The electron repulsion of cis-HAsAsH from energy bounds alone

HAsAsH is a chain H–As–As–H with dihedral angle τ (0° is cis), with its middle bond along z, lying in the yz plane when planar. It has As–H = 1.53 Å, As–As = 2.27 Å, ∠HAsAs = 98° and τ = 0°. Ĥ is the Coulomb Hamiltonian of 10 electrons (58 more are frozen) in 9 orbitals: 11b₂² 12a₁² 12b₂² 13a₁² 5b₁² of Hartree–Fock (RHF) in cc-pVDZ, and the 4 virtual combinations closest to the STO-3G space. Its rounded integrals define a finite-basis problem, not the continuum one. Energies are in mEh, with totals counted from E(RHF) = −4469.484 Eh. The Fock levels are 11b₂ −702 (75% on As), 12a₁ −509 (61% on As), 12b₂ −396 (68% on As), 13a₁ −368 (100% on As), 5b₁ −322 (100% on As), 5a₂ 57 (100% on As), 13b₂ 269 (99% on As), 14a₁ 314 (51% on As) and 14b₂ 417 (57% on As). Percentages are uncertified weights of orbitals on sets of like atoms and, below, of vectors in excitations i → a of the RHF determinant (only the largest are listed).

ψ is the lowest of 1402 ¹A₁ states (in C₂v), and A is the electron repulsion, Σ1/r_ij over pairs of the 10 active electrons (in Eh). Operators are projected on these states. Enclose ⟨A⟩ in ψ from the concavity of the lowest energy of Ĥ + λA, using a sharp floor under the second level and these trial states, found anew at each λ in fixed orbitals: configuration interaction truncated by excitation rank. Bounds are rounded outwards. Widths are taken from the printed bounds; other table entries, intermediate steps and diagnostics use unrounded values.

As exceptions, the worked example's bounds on ⟨A⟩, its δ, each λ* and ratios quoted in the text come from the printed numbers. The Ritz bound U is rounded up, and Temple's L down.

The RHF value is 12.1. A's spectrum lies between A₋ = 11.48 and A₊ = 15.43. With ψ as a trial state, the lowest ¹A₁ level of Ĥ + λ(A − 12.09) obeys E₀(λ) ≤ E₀(0) + λ(⟨A⟩ − 12.09). So ⟨A⟩ is enclosed by a Ritz bound U ≥ E₀(0) and Temple's L = E − σ²/(β − E) ≤ E₀(±λ), where E and σ are a trial state's mean energy and spread. β is the second level (at λ = 0, 67% 5b₁² → 5a₂²) rounded down, and is proved by an untimed Cholesky factorization after lifting the lowest state. λ is in mEh per Eh.

CISDT (286 functions) has U = −74.5. At λ = 500, L = −166.81 − 134.04²/(241 + 166.81) ≈ −210.9, so ⟨A⟩ ≥ 12.09 + (−210.9 + 74.5)/500 ≈ 11.81. At λ = −200, L = −64.45 − 63.901²/(225 + 64.45) ≈ −78.6, so ⟨A⟩ ≤ 12.09 + (−74.5 + 78.6)/200 ≈ 12.12.
λ | E | σ | β | L | ⟨A⟩
−1000 | −333.8 | 66.9 | −231 | −377.4 | ≤ 12.40
−500 | −93.3 | 32.7 | 126 | −98.2 | ≤ 12.14
−200 | −64.4 | 63.9 | 225 | −78.6 | ≤ 12.12
−100 | −67.0 | 75.5 | 245 | −85.4 | ≤ 12.20
−50 | −70.2 | 81.1 | 253 | −90.6 | ≤ 12.42
0 | −74.5 | 86.6 | 259 | −97.0 | –
100 | −86.3 | 96.9 | 268 | −112.8 | ≥ 11.70
200 | −101.8 | 107 | 270 | −132.4 | ≥ 11.80
500 | −166.8 | 134 | 241 | −210.9 | ≥ 11.81
1000 | −318.7 | 183 | 114 | −396.0 | ≥ 11.76
2000 | −710.2 | 308 | −304 | −943.7 | ≥ 11.65

Summed over excited states, the uncertified curvature −E₀″(0) is χ = 2×0.0993²/618 (36% 13a₁ 5b₁ → 5a₂ 14b₂) + 2×0.102²/633 (37% 13a₁ 5b₁ → 5a₂ 14b₂) + 2×0.0920²/669 (25% 12a₁² → 5a₂²) + 2×0.119²/795 (18% 11b₂ → 14b₂) + … ≈ 0.000429. If the uncertainty δ = U − L(0) = 22.5 and χ stayed constant, ±λ would give a width of 2δ/λ + χλ, which is least, 0.28, at λ* = √(45.0/0.000429) ≈ 320. Of the actual 0.31, rounding aside, about 46% comes from curvature, 43% from the errors of L and the rest from the error of U. Upper bounds E cannot replace L: doing so at λ = ±20 would claim [11.9888, 11.9974], and miss the true 11.9834.

For each trial space, trying round λ in a range set by λ*, the excitation gap and A's spread, and with the width in units of 0.109, the distance from RHF's 12.092 to the uncertified true 11.983:
trial | dimension | ms each | δ | λ* | best λ tried | lower | upper | width
RHF | 1 | <0.1 | 280 | 1100 | ±500 | A₋ | 13.1 | 15
CISD | 72 | 1 | 25 | 340 | ±200 | 11.74 | 12.14 | 3.7
CISDT | 286 | 5 | 22 | 320 | 500, −200 | 11.81 | 12.12 | 2.8
CISDTQ | 734 | 59 | 0.99 | 68 | ±50 | 11.949 | 12.012 | 0.58
CISDTQ5 | 1138 | 220 | 0.71 | 58 | ±50 | 11.956 | 12.007 | 0.47
CISDTQ56 | 1351 | 360 | 0.010 | 6.8 | ±5 | 11.9802 | 11.9865 | 0.058

From CISDT to CISDTQ56, δ shrinks 2200-fold and the width 49-fold. The RHF value, 12.09218, is first excluded by CISDTQ, and CISDTQ56 proves that correlation in this space lowers ⟨A⟩ by 0.1056 to 0.1120 Eh.

Varying As–H, with new orbitals but λ kept near its best value above, CISDTQ56 gives:
As–H | RHF value | β − U | δ | λ | lower | upper
1.30 Å | 12.45 | 338 | 0.0040 | ±5 | 12.3548 | 12.3582
1.53 Å | 12.09 | 338 | 0.010 | ±5 | 11.9802 | 11.9865
1.80 Å | 11.69 | 298 | 0.033 | ±10 | 11.555 | 11.568
2.10 Å | 11.29 | 221 | 0.12 | ±20 | 11.136 | 11.162
2.40 Å | 10.96 | 141 | 0.41 | ±50 | 10.782 | 10.836

So ⟨A⟩ falls at each step from 1.30 Å to 2.40 Å.